Which solvable potential comes closest to an attractive power law?

In the continuum in three dimensions, H = −∇² + V(r) (ħ = 1, mass ½), with V(r) = −1/r^(3/4). With n radial nodes, bound the levels (n = 0, ℓ = 3), (n = 3, ℓ = 0), (n = 0, ℓ = 6) and (n = 2, ℓ = 3) by pointwise comparison with solvable potentials. Errors, in brackets, are relative to the binding energy.

Bounds are rounded outwards (lower ones down, upper ones up). Errors and the gap come from the printed numbers.

Let U be V plus the centrifugal term. If U − W ≥ c everywhere, min–max puts each level above c plus W's level, and U − W ≤ c puts it below. Each c is proved in interval arithmetic, for rounded parameters. Only some of the forms tried are listed. On each side the last is the best, leaving aside any that barely improves on a simpler one. Errors are measured from the middle of the node count's interval.

For n = 0, ℓ = 3, U = −1/r^(3/4) + 12/r², and a validated node count gives −0.0645717 < E < −0.0645716.
- The Coulomb form, W = s(s − 1)/r² − b/r, has the level −b²/(2n + 2s)². With s = 4 and b = 1.59: W = 12/r² − 1.59/r and U − W ≥ −0.02624, tightest at r ≈ 20. Adding −(1.59/8)² ≈ −0.03950 gives E ≥ −0.0658 (1.9%).
- The Pöschl–Teller form, W = α²s(s − 1)/sinh²(αr) − α²b(b + 1) sech²(αr), has the level −α²(b − s − 2n)² if b > s + 2n. With α = 0.046, s = 2.9 and b = 5.41: W = 0.01165916/sinh²(0.046r) − 0.0733788596 sech²(0.046r) and U − W ≥ −0.05174, tightest at r ≈ 14 and 27. Adding −(0.046·2.51)² ≈ −0.013331 gives E ≥ −0.06508 (0.79%).
- From below, the search found no gain from moving s away from 4 in the Coulomb form.
- Pöschl–Teller, with α = 0.029, s = 4 and b = 12.4: W = 0.010092/sinh²(0.029r) − 0.13974056 sech²(0.029r) and U − W ≤ 0.00012, tightest at r ≈ 23 and ∞. Adding −(0.029·8.4)² ≈ −0.05934 gives E ≤ −0.0592 (8.3%).
- Kratzer, with s = 5.18 and b = 2.6: W = 21.6524/r² − 2.6/r and U − W ≤ 0.00024, tightest at r ≈ 18. Adding −(2.6/10.36)² ≈ −0.06298 gives E ≤ −0.0627 (2.9%).
- The trigonometric Rosen–Morse form, W = s(s − 1)α²/sin²(αr) − bα cot(αr), has the level −b²/(2n + 2s)² + α²(n + s)² inside a wall at π/α. With α = 0.017, s = 4.32 and b = 1.75: W = 0.0041449536/sin²(0.017r) − 0.02975 cot(0.017r) and U − W ≤ −0.0288819, tightest at r ≈ 15 and 28. Adding 0.07344² − (1.75/8.64)² ≈ −0.0356316 gives E ≤ −0.064513 (0.091%).
The gap is 0.88%. This is how far the two best curves lie from U:
r | 10 | 15 | 22 | 30 | 39
probability inside r | 2% | 13% | 51% | 85% | 98%
Pöschl–Teller, below | 0.002345 | 0.000068 | 0.000167 | 0.000129 | 0.001874
trigonometric Rosen–Morse, above | 0.000449 | 0.000001 | 0.000020 | 0.000003 | 0.000151

For n = 3, ℓ = 0, U = −1/r^(3/4), and a validated node count gives −0.05658 < E < −0.05657.
- Pöschl–Teller, with α = 0.12, s = 0.66 and b = 6.85: W = −0.00323136/sinh²(0.12r) − 0.774324 sech²(0.12r) and U − W ≥ −0.08289, tightest at r ≈ 0.67 and 23. Adding −(0.12·0.19)² ≈ −0.00052 gives E ≥ −0.0835 (48%).
- Coulomb, with s = 1 and b = 1.59: W = −1.59/r and U − W ≥ −0.02624, tightest at r ≈ 20. Adding −(1.59/8)² ≈ −0.03950 gives E ≥ −0.0658 (16%).
- Pöschl–Teller, with α = 0.015, s = 1 and b = 19.3: W = −0.08815275 sech²(0.015r) and U − W ≤ 0.00014, tightest at r ≈ 44 and ∞. Adding −(0.015·12.3)² ≈ −0.03404 gives E ≤ −0.0339 (40%).
- Kratzer, with s = 3 and b = 2.36: W = 6/r² − 2.36/r and U − W ≤ 0, tightest at r ≈ 13 and ∞. Adding −(2.36/12)² ≈ −0.03868 gives E ≤ −0.0386 (32%).
- Trigonometric Rosen–Morse, with α = 0.026, s = 1.35 and b = 1.34: W = 0.00031941/sin²(0.026r) − 0.03484 cot(0.026r) and U − W ≤ −0.04282, tightest at r ≈ 2.2 and 38. Adding 0.1131² − (1.34/8.7)² ≈ −0.01093 gives E ≤ −0.0537 (5.1%).

For n = 0, ℓ = 6, U = −1/r^(3/4) + 42/r², and a validated node count gives −0.0332473 < E < −0.0332472.
- Coulomb, with s = 7 and b = 1.99: W = 42/r² − 1.99/r and U − W ≥ −0.013384, tightest at r ≈ 49. Adding −(1.99/14)² ≈ −0.020205 gives E ≥ −0.03359 (1.0%).
- Pöschl–Teller, with α = 0.018, s = 5.01 and b = 9.88: W = 0.0065091924/sinh²(0.018r) − 0.0348281856 sech²(0.018r) and U − W ≥ −0.0256491, tightest at r ≈ 38 and 64. Adding −(0.018·4.87)² ≈ −0.0076843 gives E ≥ −0.033334 (0.26%).
- Pöschl–Teller, with α = 0.013, s = 7 and b = 20.7: W = 0.007098/sinh²(0.013r) − 0.07591311 sech²(0.013r) and U − W ≤ 0.00012, tightest at r ≈ 51 and ∞. Adding −(0.013·13.7)² ≈ −0.0317196 gives E ≤ −0.0315 (5.3%).
- Kratzer, with s = 9.06 and b = 3.28: W = 73.0236/r² − 3.28/r and U − W ≤ 0.000035, tightest at r ≈ 47. Adding −(3.28/18.12)² ≈ −0.032767 gives E ≤ −0.03273 (1.6%).
- Trigonometric Rosen–Morse, with α = 0.0072, s = 7.51 and b = 2.17: W = 0.002534462784/sin²(0.0072r) − 0.015624 cot(0.0072r) and U − W ≤ −0.0152861, tightest at r ≈ 66. Adding 0.054072² − (2.17/15.02)² ≈ −0.0179490 gives E ≤ −0.033235 (0.037%).

For n = 2, ℓ = 3, U = −1/r^(3/4) + 12/r², and a validated node count gives −0.037908 < E < −0.037907.
- Coulomb, with s = 4 and b = 1.87: W = 12/r² − 1.87/r and U − W ≥ −0.01613, tightest at r ≈ 39. Adding −(1.87/12)² ≈ −0.02428 gives E ≥ −0.0405 (6.8%).
- Pöschl–Teller, with α = 0.028, s = 2.51 and b = 9.03: W = 0.0029714384/sinh²(0.028r) − 0.0710075856 sech²(0.028r) and U − W ≥ −0.0343, tightest at r ≈ 14 and 59. Adding −(0.028·2.52)² ≈ −0.00498 gives E ≥ −0.0393 (3.7%).
- Pöschl–Teller, with α = 0.012, s = 4 and b = 22.2: W = 0.001728/sinh²(0.012r) − 0.07416576 sech²(0.012r) and U − W ≤ 0.00038, tightest at r ≈ 55 and ∞. Adding −(0.012·14.2)² ≈ −0.02904 gives E ≤ −0.0286 (25%).
- Kratzer, with s = 5.96 and b = 2.93: W = 29.5616/r² − 2.93/r and U − W ≤ 0.00015, tightest at r ≈ 30 and ∞. Adding −(2.93/15.92)² ≈ −0.03387 gives E ≤ −0.0337 (11%).
- Trigonometric Rosen–Morse, with α = 0.011, s = 4.43 and b = 1.89: W = 0.0018385829/sin²(0.011r) − 0.02079 cot(0.011r) and U − W ≤ −0.02115, tightest at r ≈ 14 and 59. Adding 0.07073² − (1.89/12.86)² ≈ −0.016597 gives E ≤ −0.03774 (0.44%).

By these comparisons, the step from (n = 0, ℓ = 3) up to (n = 3, ℓ = 0) is between −0.002 and 0.012, which leaves their order open.